Stability against breakup of charges (+3, +3, −2, −2, −2) of masses (10, 5, 3, 3, 1) in a plane

Five point charges move in a continuous plane, with H = Σ pᵢ²/2mᵢ + Σᵢ<ⱼ qᵢqⱼ/rᵢⱼ and ħ = 1. Particles 1 to 5 have charges +3, +3, −2, −2, −2 and masses 10, 5, 3, 3, 1. E is the bottom of the spectrum, at zero total momentum, with identical particles symmetric in space. Labels such as 13 name groups of particles. Is there a bound state, and by how much?

All bounds are rounded outwards (lower ones down, upper ones up). Percentages come from the printed numbers and, except the first trial function's, are rounded down.

By the HVZ theorem the continuum starts at the lowest breakup into two fragments. A trial energy proves binding only against lower bounds on those. A fragment with no attraction counts as 0, and a pair with attraction −g/r and ν = 1/mᵢ + 1/mⱼ has −2g²/ν. Triples are bounded below by a verified local energy (Barta) or by their pairs, and quadruples by a splitting into triples. Upper bounds come from Gaussians or from their own breakups. Rounded outwards:
13, 14: g = 6, ν = 13/30, energy [−166.16, −166.15]
15: g = 6, ν = 1.1, energy [−65.46, −65.45]
23, 24: g = 6, ν = 8/15, energy −135
25: g = 6, ν = 1.2, energy −60
123, 124: [−166.39, −166.15], not shown to be below its pair 13
125: [−65.56, −65.45], not shown to be below its pair 15
134: [−224.10, −223.02], at least 34% below its pair 13
135, 145: [−177.35, −176.55], at least 6.2% below its pair 13
234: [−182.90, −181.87], at least 34% below its pair 23
235, 245: [−146.07, −145.32], at least 7.6% below its pair 23
1234: [−374.75, −317.99]
1235, 1245: [−262.61, −226.15]
1345: [−228.23, −223.02]
2345: [−186.98, −181.87]

The breakups, up to symmetry, are:
fragments | their charges | energy
1234 + 5 | +2, −2 | [−374.75, −317.99]
135 + 24 | −1, +1 | [−312.35, −311.55]
235 + 14 | −1, +1 | [−312.23, −311.47]
134 + 25 | −1, +1 | [−284.10, −283.02]
234 + 15 | −1, +1 | [−248.36, −247.32]
1235 + 4 | +2, −2 | [−262.61, −226.15]
1345 + 2 | −3, +3 | [−228.23, −223.02]
2345 + 1 | −3, +3 | [−186.98, −181.87]
123 + 45 | +4, −4 | [−166.39, −166.15]
125 + 34 | +4, −4 | [−65.56, −65.45]
345 + 12 | −6, +6 | 0
The lowest is 1234 + 5. If the lowest breakup has oppositely charged fragments, their 1/r tail binds them. Here every breakup is of that type. So the system is bound whatever a trial function gives.

A first trial function is exp(−Σ aᵢⱼrᵢⱼ²), with a₁₃ = a₁₄ = 170, a₁₅ = 4.2, a₂₃ = a₂₄ = 27, a₂₅ = 23 and the rest zero. Its kinetic energy is Σaν ≈ (2 × 170 × 13/30 + 4.2 × 1.1 + 2 × 27 × 8/15 + 23 × 1.2) ≈ 208. Each ⟨1/r⟩ is √(2π/Ω), where Ω is the pair's resistance in a network of conductances aᵢⱼ: Ω₁₂ = 0.01994, Ω₁₃ = Ω₁₄ = 0.005451, Ω₁₅ = 0.05102, Ω₂₃ = Ω₂₄ = 0.01992, Ω₂₅ = 0.03724, Ω₃₄ = 0.01015, Ω₃₅ = Ω₄₅ = 0.05185. The potential energy is 9 × 17.75 − 12 × 33.95 − 6 × 11.10 − 12 × 17.76 − 6 × 12.99 + 4 × 24.88 + 8 × 11.01 ≈ −418. The total, about −210, is 44% short of −374.75.

Sums of such Gaussians, symmetrized and with every aᵢⱼ locally optimized as a random search adds terms, under a growing cap on their widths, give in ball arithmetic the upper bounds U. Margins are relative, and rounded down.
Gaussians | U | margin below −374.75 | below −317.99 (no proof) | seconds
1 | −249 | −33.6% | −21.7% | 0.03
4 | −307 | −18.1% | −3.46% | 0.2
12 | −342 | −8.74% | 7.55% | 0.8
35 | −352.15 | −6.04% | 10.7% | 2.2
100 | −354.58 | −5.39% | 11.5% | 6.8
300 | −355.05 | −5.26% | 11.6% | 31

The system is bound, as argued above. But U doesn't get below −374.75, so no least binding energy is proved. A separate splitting of H into triples gives E ≥ −470.8, so the binding energy is at most 153.

In the last trial state (⟨1/r⟩ is rounded so as to raise the energy, and ⟨r⟩ is uncertified):
pairs | qᵢqⱼ | ⟨1/r⟩ | ⟨r⟩ | ⟨r⟩ of the pair alone
12 | +9 | 18.432 | 0.0751 | –
13, 14 | −6 | 40.672 | 0.0530 | 0.0361
15 | −6 | 15.609 | 0.124 | 0.0917
23, 24 | −6 | 32.730 | 0.0620 | 0.0444
25 | −6 | 15.871 | 0.123 | 0.100
34 | +4 | 22.347 | 0.0730 | –
35, 45 | +4 | 13.044 | 0.131 | –